Density-matrix bounds for chlorine dioxide (ClO₂) as its Cl–O bonds stretch, (7e, 6o)

The model geometry is C2v, with these bond lengths in Å: each Cl–O 1.50. Angle: O1–Cl–O2 118°. From there Cl–O1 and Cl–O2 are set to r = 1.3, 1.5, 1.8, 2.2, 2.6, 3 and 3.8 Å, the pieces moving rigidly. At each point H is the Coulomb Hamiltonian of 7 electrons in the 6 natural orbitals of a ²B₁ CASSCF/cc-pVDZ solution, with 13 inner orbitals (7 a₁, 2 b₁, 4 b₂) kept full. The orbitals are instead those of ²A₁ at 2.2, 2.6 and 3 Å and ²B₂ at 3.8 Å. This finite model is defined by its integrals in double precision, and its lower bounds say nothing about the continuum.

Orbitals at 1.5 Å (C2v labels; main atomic weights):
1 (a₁): in-plane π*(Cl–O); O 2p 77%, Cl 3p 14%
2 (a₂): nonbonding π; O 2p 98%
3 (b₂): nonbonding; O 2p 92%
4 (b₁): π*(Cl–O); O 2p 72%, Cl 3p 27%
5 (a₁): σ*(Cl–O); O 2p 44%, Cl 3p 29%, non-valence 11%
6 (b₂): σ*(Cl–O); Cl 3p 51%, O 2p 32%, non-valence 10%

E(r) is H's lowest doublet eigenvalue, in millihartree (mEh) from −608.933 hartree. The correlation energy will mean its depth below Φ, the high-spin determinant of these orbitals with most weight in that state. How do the lower bounds hold up along this path, and what do they prove about its shape?

Energy bounds are rounded outwards (lower ones down, upper ones up). The gaps and percentages that follow come from the printed numbers, and are rounded up where marked ≤.

⟨H⟩ is linear in the one- and two-electron density matrices (the moments), so its minimum under conditions that every state obeys is a lower bound, here certified in interval arithmetic. The minimizing moments are called the optimum. With annihilators a, occupations n = a†a and their total N, ⟨B†B⟩ ≥ 0 for any linear combination B of monomials aa (D), a†a† (Q) or a†a (G). For aaa (T1) or a†aa (T2), the three-electron terms cancel in ⟨B†B + BB†⟩ ≥ 0. With S_z = S = 1/2, the sum rules are ⟨X(N↑ − 4)⟩ = ⟨X(N↓ − 3)⟩ = ⟨XS₊⟩ = 0 for X = 1 or a†a.

Full CI gives the trial state Ψ, which is numerically exact, so the gaps below are the lower bounds' own slack.
r | state | natural occupations | weight of Φ | correlation energy | E ≤
1.3 Å | ²B₁ | 1.98 1.98 1.98 1.02 0.02 0.02 | 0.97 | 57.4 | 18.707
1.5 Å | ²B₁ | 1.96 1.96 1.95 1.04 0.05 0.04 | 0.94 | 97.7 | −97.479
1.8 Å | ²B₁ | 1.92 1.88 1.87 1.10 0.14 0.09 | 0.83 | 146 | −62.51
2.2 Å | ²A₁ | 1.88 1.65 1.02 0.98 0.95 0.52 | 0.28 | 507 | −95.843
2.6 Å | ²A₁ | 1.83 1.40 1.00 1.00 0.98 0.79 | 0.15 | 619 | −106.321
3 Å | ²A₁ | 1.97 1.13 1.00 1.00 1.00 0.90 | 0.11 | 693 | −109.049
3.8 Å | ²B₂ | 2.00 1.00 1.00 1.00 1.00 1.00 | 0.09 | 855 | −110.139
At 2.2 Å, 2.6 Å, 3 Å and 3.8 Å, Φ is a poor reference. It may lie well above the Hartree–Fock determinant, which would make the relative gaps there look smaller.

Lower bounds, with each gap as a share of the correlation energy:
r | DQ | DQG | DQG+T1 | DQG+T1+T2
1.3 Å | −206 (391%) | 17.525 (2.1%) | 17.828 (1.5%) | 18.604 (0.18%)
1.5 Å | −519 (431%) | −100.95 (3.6%) | −100.32 (2.9%) | −97.822 (0.35%)
1.8 Å | −827 (524%) | −80.72 (12%) | −72.35 (6.7%) | −64.97 (1.7%)
2.2 Å | −1194 (217%) | −107.34 (2.3%) | −100.55 (0.93%) | −96.520 (0.13%)
2.6 Å | −1297 (192%) | −111.55 (0.84%) | −108.249 (0.31%) | −106.519 (0.032%)
3 Å | −1328 (176%) | −110.136 (0.16%) | −109.242 (0.028%) | −109.066 (0.0025%)
3.8 Å | −1359 (146%) | −110.141 (≤ 0.00024%) | −110.140 (≤ 0.00012%) | −110.140 (≤ 0.00012%)
mean seconds | 0.05 | 0.1 | 0.2 | 0.9

Next is the DQG optimum, uncertified. An eigenvalue is the least value of a condition's mean square over B with coefficients of norm 1 (– if above −10⁻⁵). Points where its gap is at most 0.002 mEh are left out. At 2.2 Å, 2.6 Å, 3 Å and 3.8 Å another doublet is so close that the optimum may resemble a mixture of states.
r | DQG gap | largest difference from Ψ's occupations | T1 eigenvalue | T2 eigenvalue | gap closed by T1
1.3 Å | 1.182 | 0.0013 | −0.0010 | −0.0014 | 26%
1.5 Å | 3.471 | 0.0055 | −0.0026 | −0.0039 | 18%
1.8 Å | 18.21 | 0.11 | −0.036 | −0.054 | 46%
2.2 Å | 11.497 | 0.052 | −0.061 | −0.082 | 59%
2.6 Å | 5.229 | 0.061 | −0.074 | −0.099 | 63%
3 Å | 1.087 | 0.053 | −0.13 | −0.16 | 82%

At 1.5 Å, Ψ has the leading weights |222100⟩ 0.935, |211210⟩ 0.026, |112201⟩ 0.015 (digits are occupations of that point's natural orbitals, in order). The DQG optimum violates T1, for example on orbitals 1 [in-plane π*(Cl–O)], 3 [nonbonding] and 5, 6 [σ*(Cl–O)]. Take B₁ = a₆↑a₅↑a₁↓ and B₂ = a₅↓a₅↑a₃↑ (braces are anticommutators).
rounded mean of | Ψ | DQG
{B₁†, B₁} = n₁↓n₅↑n₆↑ + (1−n₁↓)(1−n₅↑)(1−n₆↑) = 1 − n₁↓ − n₅↑ − n₆↑ + n₁↓n₅↑ + n₁↓n₆↑ + n₅↑n₆↑ | 0.0104 | 0.0104
{B₂†, B₂} = n₃↑n₅↑n₅↓ + (1−n₃↑)(1−n₅↑)(1−n₅↓) | 0.0007 | −0.0002
{B₁†, B₂} = [n₅↑ + (1−n₅↑)]a†₁↓a†₆↑a₅↓a₃↑ = a†₁↓a†₆↑a₅↓a₃↑ | −0.0010 | −0.0025
The last column's −0.0002 for B₂ is already impossible, and the cross term makes it worse. For B = B₁ + 3B₂, ⟨B†B + BB†⟩ = 0.0104 − 9×0.0002 − 6×0.0025 = −0.0064, against 0.0107 in Ψ. Alone, this 2×2 block gains next to nothing.

That optimum also violates T2, for example on orbitals 1 [in-plane π*(Cl–O)], 3 [nonbonding] and 5, 6 [σ*(Cl–O)]. Take B₁ = a†₃↑a₁↓a₁↑ and B₂ = a†₅↑a₆↓a₁↑.
rounded mean of | Ψ | DQG
{B₁†, B₁} = n₁↑n₁↓(1−n₃↑) + (1−n₁↑)(1−n₁↓)n₃↑ = n₃↑ + n₁↑n₁↓ − n₁↑n₃↑ − n₁↓n₃↑ | 0.0272 | 0.0312
{B₂†, B₂} = n₁↑(1−n₅↑)n₆↓ + (1−n₁↑)n₅↑(1−n₆↓) | 0.0110 | 0.0102
{B₁†, B₂} = [n₁↑ + (1−n₁↑)]a†₁↓a†₅↑a₆↓a₃↑ = a†₁↓a†₅↑a₆↓a₃↑ | 0.0163 | 0.0186
In the last column the cross term's size exceeds the Cauchy–Schwarz limit √(0.0312×0.0102) = 0.0178. For B = B₁ − 2B₂, ⟨B†B + BB†⟩ = 0.0312 + 4×0.0102 − 4×0.0186 = −0.0024, against 0.0060 in Ψ. Alone, this 2×2 block gains next to nothing.

At 1.8 Å, where the DQG gap is largest in mEh, Ψ has the leading weights |222100⟩ 0.835, |211210⟩ 0.070, |112201⟩ 0.032. The DQG optimum violates T2, for example on orbitals 2 [nonbonding π], 3 [σ(Cl–O)], 4 [π*(Cl–O)] and 5, 6 [σ*(Cl–O)]. Take B₁ = a†₂↓a₆↑a₅↓ and B₂ = a†₄↓a₆↑a₃↓.
rounded mean of | Ψ | DQG
{B₁†, B₁} = (1−n₂↓)n₅↓n₆↑ + n₂↓(1−n₅↓)(1−n₆↑) = n₂↓ − n₂↓n₅↓ − n₂↓n₆↑ + n₅↓n₆↑ | 0.852 | 0.842
{B₂†, B₂} = n₃↓(1−n₄↓)n₆↑ + (1−n₃↓)n₄↓(1−n₆↑) | 0.043 | −0.006
{B₁†, B₂} = −[n₆↑ + (1−n₆↑)]a†₄↓a†₅↓a₃↓a₂↓ = −a†₄↓a†₅↓a₃↓a₂↓ | −0.150 | −0.156
The last column's −0.006 for B₂ is already impossible, and the cross term makes it worse. For B = B₁ + 4B₂, ⟨B†B + BB†⟩ = 0.842 − 16×0.006 − 8×0.156 = −0.502, against 0.340 in Ψ. Alone, this 2×2 block gives E ≥ −80.45, closing 1.5% of the gap.

That optimum also violates T1, for example on orbitals 2 [nonbonding π], 3 [σ(Cl–O)], 4 [π*(Cl–O)] and 5, 6 [σ*(Cl–O)]. Take B₁ = a₆↑a₅↓a₄↓ and B₂ = a₆↑a₃↓a₂↓.
rounded mean of | Ψ | DQG
{B₁†, B₁} = n₄↓n₅↓n₆↑ + (1−n₄↓)(1−n₅↓)(1−n₆↑) = 1 − n₄↓ − n₅↓ − n₆↑ + n₄↓n₅↓ + n₄↓n₆↑ + n₅↓n₆↑ | 0.849 | 0.852
{B₂†, B₂} = n₂↓n₃↓n₆↑ + (1−n₂↓)(1−n₃↓)(1−n₆↑) | 0.039 | 0.011
{B₁†, B₂} = [n₆↑ + (1−n₆↑)]a†₄↓a†₅↓a₃↓a₂↓ = a†₄↓a†₅↓a₃↓a₂↓ | 0.150 | 0.156
In the last column the cross term's size exceeds the Cauchy–Schwarz limit √(0.852×0.011) = 0.097. For B = B₁ − 4B₂, ⟨B†B + BB†⟩ = 0.852 + 16×0.011 − 8×0.156 = −0.220, against 0.273 in Ψ. Alone, this 2×2 block gives E ≥ −80.64, closing 0.4% of the gap.

One point's lower bound and another's upper bound enclose E(1.5 Å) − E(3.8 Å), which the trial energies put at 12.66.
conditions | at least | at most | width over that
DQG | −100.95 − (−110.139) = 9.189 | −97.479 − (−110.141) = 12.662 | 27%
DQG+T1 | −100.32 − (−110.139) = 9.819 | −97.479 − (−110.140) = 12.661 | 22%
DQG+T1+T2 | −97.822 − (−110.139) = 12.317 | −97.479 − (−110.140) = 12.661 | 2.7%
DQG+T1 proves that 3.8 Å is the lowest of these points in this orbital space, whereas DQG cannot rule out 2.6 Å. That order need not hold for the real molecule.